Closed-form bounds for o-terphenyl in the Hubbard model

The molecule is C₁₈H₁₄, with the SMILES c1ccc(-c2ccccc2-c2ccccc2)cc1. Its 18 carbons, numbered in that order, have one π orbital each, and the 20 bonds are 1–2–…–16, 17–18, 1–18, 4–17, 5–10 and 11–16. The Hamiltonian is H = −t Σ hᵢⱼ + U Σ nᵢ↑nᵢ↓, where hᵢⱼ = Σσ (c†ᵢσ cⱼσ + h.c.) hops along a bond. Here t = 1 and U = 12, so energies are in units of t.

We bracket E₀, the lowest energy of this finite lattice model with 18 π electrons, from the bond graph and its spectrum. Working figures are rounded, while bounds come from interval arithmetic.

Bounds are rounded outwards (lower ones down, upper ones up), and working figures to the nearest. Gaps and percentages come from the printed bounds.

The graph is bipartite, with the nine atoms 1, 3, 5, 7, 9, 11, 13, 15 and 17 on one sublattice and nine on the other, so by Lieb's theorem the ground state has spin 0. Its adjacency matrix A has no zero eigenvalues, and the eigenvalues are ±x, where y = x² solves y⁹ − 20y⁸ + 164y⁷ − 721y⁶ + 1870y⁵ − 2970y⁴ + 2892y³ − 1665y² + 513y − 64 = 0. So x = 2.3943, 2.0811, 1.8553, 1.3345, 1.2890, 1 (twice), 0.8243 and 0.6103. Dropping the repulsion gives E₀ ≥ −2Σx ≥ −24.778.

Langer and Mattis's bound splits H − 54 by spin, into two copies of Tσ + 3Σsᵢ(nᵢσ − ½), where Tσ is one spin's hopping and sᵢ = 2nᵢ,−σ − 1 = ±1 is conserved. With s the diagonal matrix of those signs, each is at least −½tr√(A² + 9 − 3(As + sA)). Changing sign on one sublattice reverses only the last term, so by concavity it can be dropped:
E₀ ≥ 54 − tr√(A² + 9) ≈ 54 − 2(3.8383 + 3.6512 + 3.5273 + 3.2834 + 3.2652 + 2×3.1623 + 3.1112 + 3.0614) = −6.1252, and the certified bound is E₀ ≥ −6.126.

Counting closed walks avoids the eigenvalues. From tr A² = 40, Jensen's inequality gives E₀ ≥ 54 − 18√(20/9 + 9) ≥ −6.300. The graph has 20 bonds, 26 two-bond paths, 35 three-bond paths, four three-armed stars and three 6-cycles, so tr A⁴ = 2×20 + 4×26 = 144 and tr A⁶ = 2×20 + 12×26 + 6×35 + 12×4 + 12×3 = 646. The Gauss rule with these moments of y = x² has nodes at the roots of 248y² − 1467y + 1276, 1.0596 and 4.8557, with weights 12.4872 and 5.5128. It can only overestimate √(y + 9), whose fourth derivative is negative, so E₀ ≥ −6.126, which recovers 100% of the 0.174 that Jensen lost at these digits.

For upper bounds, let the two spins fill the negative levels of −A with opposite staggered potentials ±Δ. At Δ = 5.8, with ω = √(x² + Δ²), each eigenvalue ±x contributes −x²/ω to the hopping energy and Δ/ω to the total staggered moment.

x | eigenvalues | ω | x²/ω | Δ/ω
2.3943 | 2 | 6.2748 | 0.9136 | 0.9243
2.0811 | 2 | 6.1621 | 0.7028 | 0.9412
1.8553 | 2 | 6.0895 | 0.5653 | 0.9525
1.3345 | 2 | 5.9515 | 0.2992 | 0.9745
1.2890 | 2 | 5.9415 | 0.2796 | 0.9762
1.0000 | 4 | 5.8856 | 0.1699 | 0.9855
0.8243 | 2 | 5.8583 | 0.1160 | 0.9900
0.6103 | 2 | 5.8320 | 0.0639 | 0.9945

The hopping energy is −6.5604, and the moment per atom is m = 0.96936. Each atom's double occupancy is (1 − mᵢ²)/4, and uneven moments only lower the total, so this spin-density wave's repulsion is at most 54(1 − m²) ≈ 3.2584, and E₀ ≤ −3.302.

A product of singlets puts the six-electron ground state on the hexagons {1, 2, 3, 4, 17, 18}, {5, 6, 7, 8, 9, 10} and {11, 12, 13, 14, 15, 16} (at most −1.3998 each). The other two bonds average to zero, so E₀ ≤ −4.199.

With the product of singlets, −6.126 ≤ E₀ ≤ −4.199, a gap of 46% of that state's binding energy from separate atoms. The ground state is also a trial state at any other U′, with energy E₀ + (U′ − 12)D, where D = Σ⟨nᵢ↑nᵢ↓⟩. Langer and Mattis's bound is −9.853 at U′ = 6.5 and −2.669 at U′ = 29.5, so (−2.669 + 4.199)/17.5 ≤ D ≤ (−4.199 + 9.853)/5.5. The mean double occupancy D/18 therefore lies between 0.004 and 0.058.